Three electrons on a ring with two barriers

Three electrons (ħ = m = 1) move in the continuum on a ring of circumference 10, with −5 ≤ x ≤ 5, in the potential v(x) = 0.2χ[−1.25, −0.75] + 0.2χ[0.75, 1.25], where χ is 1 on its interval and 0 elsewhere. They have the softened Coulomb repulsion w(r) = 1/√(r² + 0.25) along the chord r = (10/π)|sin(πΔx/10)|. E is the lowest doublet without flux. What does a flux Φ of half a quantum do?

Bounds, including those on w and one-electron levels, are rounded outwards (lower ones down, upper ones up). Gaps come from the printed numbers.

The lowest one-electron levels are:
Φ | orbital | free wavenumber | energy to first order in v | certified at least
0 | 1 | 0 | 0 + 0.020 | 0.017
0 | 2, 3 | ±(1/5)π | 0.197 + 0.020 ± 0.006 | 0.210, 0.225
0 | 4, 5 | ±(2/5)π | 0.790 + 0.020 ± 0.015 | 0.794, 0.823
½ | 1, 2 | ±(1/10)π | 0.049 + 0.020 ± 0.016 | 0.052, 0.083
½ | 3, 4 | ±(3/10)π | 0.444 + 0.020 ± 0.006 | 0.459, 0.468
Dropping w gives E ≥ 2 × 0.017 + 0.210 = 0.244, and w ≥ w(10/π) ≥ 0.310 for each of three pairs raises that to 1.174.

A preliminary trial state gives E ≤ 1.7. Bazley's inequality w ≥ P[P(w + c)⁻¹P]⁻¹P − c holds for any projection P and shift c > 0. If P keeps the orbital products with energy under the cutoff 1.7 + 3c, all others stay at or above 1.7, and a finite matrix gives the bound. Projected singly, the pairs in the orbitals (1,1,2), even or odd under exchange, would trade means for harmonic means:
pair | number | ⟨w⟩ | 1/⟨1/(w + 0.1)⟩ − 0.1
(1,1) even | 1 | 0.656 | 0.495
(1,2) odd | 1.5 | 0.649 − 0.262 ≈ 0.387 | 0.367
(1,2) even | 0.5 | 0.649 + 0.262 ≈ 0.911 | 0.700
First order is about 0.244 + 0.656 + 1.5 × 0.387 + 0.5 × 0.911 ≈ 1.936. The cutoff 2 keeps 40 doublets and gives 1.686. The best trial state's main configurations in the first eight orbitals have these uncertified weights.
orbitals | energy | in that matrix's lowest state | in the best trial state
(1,1,2) | 2 × 0.017 + 0.210 = 0.244 | 0.7733 | 0.7541
(2,3,3) | 0.210 + 2 × 0.225 = 0.660 | 0.1213 | 0.1243
(1,2,4) | 0.017 + 0.210 + 0.794 = 1.021 | 0.0382 | 0.0437
(1,3,5) | 0.017 + 0.225 + 0.823 = 1.065 | 0.0324 | 0.0373
(1,2,3) | 0.017 + 0.210 + 0.225 = 0.452 | 0.0269 | 0.0275
(3,4,5) | 0.225 + 0.794 + 0.823 = 1.842 | 0.0024 | 0.0033
(2,4,4) | 0.210 + 2 × 0.794 = 1.798 | 0.0024 | 0.0031
all others | – | 0.0031 | 0.0067

Rayleigh–Ritz gives upper bounds, and gaps are relative to w's effect, 1.45.
c | cutoff | states | lower | upper | gap | time
0.1 | 2 | 40 | 1.686 | 1.705 | 1.3% | 60 ms
0.7 | 3.8 | 114 | 1.6947 | 1.6987 | 0.28% | 80 ms
2 | 7.7 | 338 | 1.69693 | 1.69761 | 0.047% | 0.17 s
5 | 16.7 | 1076 | 1.697359 | 1.697431 | 0.0050% | 1.2 s
At the fixed cutoff 7.7, c = 0.1 gives 1.69579, c = 1 gives 1.69661, c = 2 gives 1.69693 and c = 2.2 gives only the omitted states' 7.7 − 3 × 2.2 = 1.1. Altogether 1.697359 ≤ E ≤ 1.697431.

The same method encloses the other states.
state | bound without w | main orbitals and weight | lower | upper | minus E
lowest quartet at Φ = 0 | 0.452 | (1,2,3), 99% | 1.6997689 | 1.6997750 | [0.0023379, 0.0024160]
lowest doublet at Φ = ½ | 0.187 | (1,1,2), 76% | 1.646800 | 1.646872 | [−0.050631, −0.050487]
lowest quartet at Φ = ½ | 0.594 | (1,2,3), 99% | 1.8411236 | 1.8411294 | [0.1436926, 0.1437704]
The flux lowers the ground state by between 0.050487 and 0.050631. The ground state is a doublet at both fluxes.

Other repulsions give:
w | ground state at Φ = 0 | at Φ = ½ | shift
0.1/√(r² + 0.25) | doublet [0.41003, 0.41007] | doublet [0.35550, 0.35554] | [−0.05457, −0.05449]
0.25/√(r² + 0.25) | doublet [0.64687, 0.64700] | doublet [0.59336, 0.59349] | [−0.05364, −0.05338]
0.5/√(r² + 0.25) | doublet [1.01679, 1.01705] | doublet [0.96466, 0.96492] | [−0.05239, −0.05187]
1.5/√(r² + 0.25) | quartet [2.30943, 2.30949] | doublet [2.28609, 2.28629] | [−0.02340, −0.02314]